Is there a gap in a qutrit chain with the moves 01 ↔ 02, 11 ↔ 22 and 12 ↔ 21?

Each site of an infinite chain has the states |0⟩, |1⟩, |2⟩, and H = Σhᵢ, where hᵢ acts on 2 consecutive sites as P₁ + P₂ + P₃, with orthogonal projectors on
P₁: 2|01⟩ − |02⟩
P₂: 2|11⟩ − 3|22⟩
P₃: 3|12⟩ − 2|21⟩
Bound Δ, the infimum of the positive spectrum over all finite defects and domain walls between zero-energy states.

All bounds are rounded outwards (lower ones down, upper ones up). The percentage width comes from the printed bounds, as does the percentage after “at least”, which is rounded down.

The moves conserve the count N(1) + N(2). Up to period 3, the repeating pattern on which no term acts is 0.

Upper bounds. H maps a finite defect in such patterns only to other shapes and positions of it, and any positive level among these is at least Δ. A search of hundreds of defects for low levels gave these examples:
- …000 1 000… and …000 2 000… form a closed class, which stays in place. On it 5H = [[4,−2], [−2,1]]. Here there is 1 zero mode, and the next level is 1.
- …000 11 000…, …000 21 000…, …000 22 000… and …000 12 000… form a closed class, which stays in place. On it 65H = [[72,−26,−30,0], [−26,33,0,−30], [−30,0,58,−26], [0,−30,−26,97]]. Here the lowest level is at most 0.0427595, a root of 4225x⁴ − 16900x³ + 21125x² − 8450x + 324.

On 3 sites, h₁+h₂ splits the strings on which it acts into connected classes:
001 002 (and 5 more with this spectrum): [[4,−2], [−2,1]]/5, eigenvalues 0, 1
011 012 021 022: [[72,0,−26,−30], [0,97,−30,−26], [−26,−30,33,0], [−30,−26,0,58]]/65, characteristic polynomial 4225x⁴ − 16900x³ + 21125x² − 8450x + 324, eigenvalues 0.0428, 0.711, 1.29, 1.96
111 122 212 221 (and 1 more with this spectrum): [[8,−6,0,−6], [−6,18,−6,0], [0,−6,13,−6], [−6,0,−6,13]]/13, eigenvalues 0.0164, 0.820, 1.18, 1.98

Lower bounds. Let εₘ be the least nonzero level of m consecutive terms with open ends. Terms more than 1 apart commute, so their products are ≥ 0, and ‖h‖ ≤ 1. Squaring the block and adding its translates, as Knabe did, then gives Δ ≥ (mεₘ − 1)/(m − 1), which no length below makes positive. More flexibly, a semidefinite program makes Σᵢⱼhᵢhⱼ/(m − |i − j|) − γΣhᵢ/m + Y⊗1 − 1⊗Y ≥ 0 on the block, where Y acts on the excited states of m − 1 terms, within each class of strings that they connect. Over all translates Y cancels and only distant products are missing, so H² ≥ γH and Δ ≥ γ.
m | largest matrix | εₘ ≥ | in the class of | unknowns in Y | γ | seconds
2 | 4 | 0.0164 | 111 | 3 | fails (≈ −0.97) | 0.02
3 | 8 | 0.0164 | 1110 | 36 | 0.0427594 | 0.08
4 | 16 | 0.0164 | 11100 | – | not run | 0.03
5 | 32 | 0.0164 | 111000 | – | not run | 0.08
6 | 64 | 0.0164 | 1110000 | – | not run | 0.2
7 | 128 | 0.0164 | 11100000 | – | not run | 0.4

What mattered at m = 3. Each version of that inequality is limited by a worst block state (uncertified), whose products at distance 0, 1, … add up to about the best γ, in units of its energy. With Y = 0 it has 50, 50, ≈0% of its energy on successive terms (averaged over degenerate states), whereas Y forces equal shares.
version | % of its energy in the leading parts of h | products by distance | γ
Y = 0 | P₂: 54, P₃: 46 | 1.000, −1.475, ≈0 | none
no products beyond distance 1 | P₁: 50, P₃: 32, P₂: 18 | 1.0000, −0.9572 | 0.0427594
full | P₁: 50, P₃: 32, P₂: 18 | 1.0000, −0.9572, ≈0 | 0.0427594

So 0.0427594 ≤ Δ ≤ 0.0427595, a width of under 0.001% of the upper bound. The level ε₇ ≤ 0.0165, with 50, 50, ≈0, ≈0, ≈0, ≈0, ≈0% of its energy on successive terms (averaged over its degenerate states), lies at least 61% below Δ: the ends put it inside the bulk gap.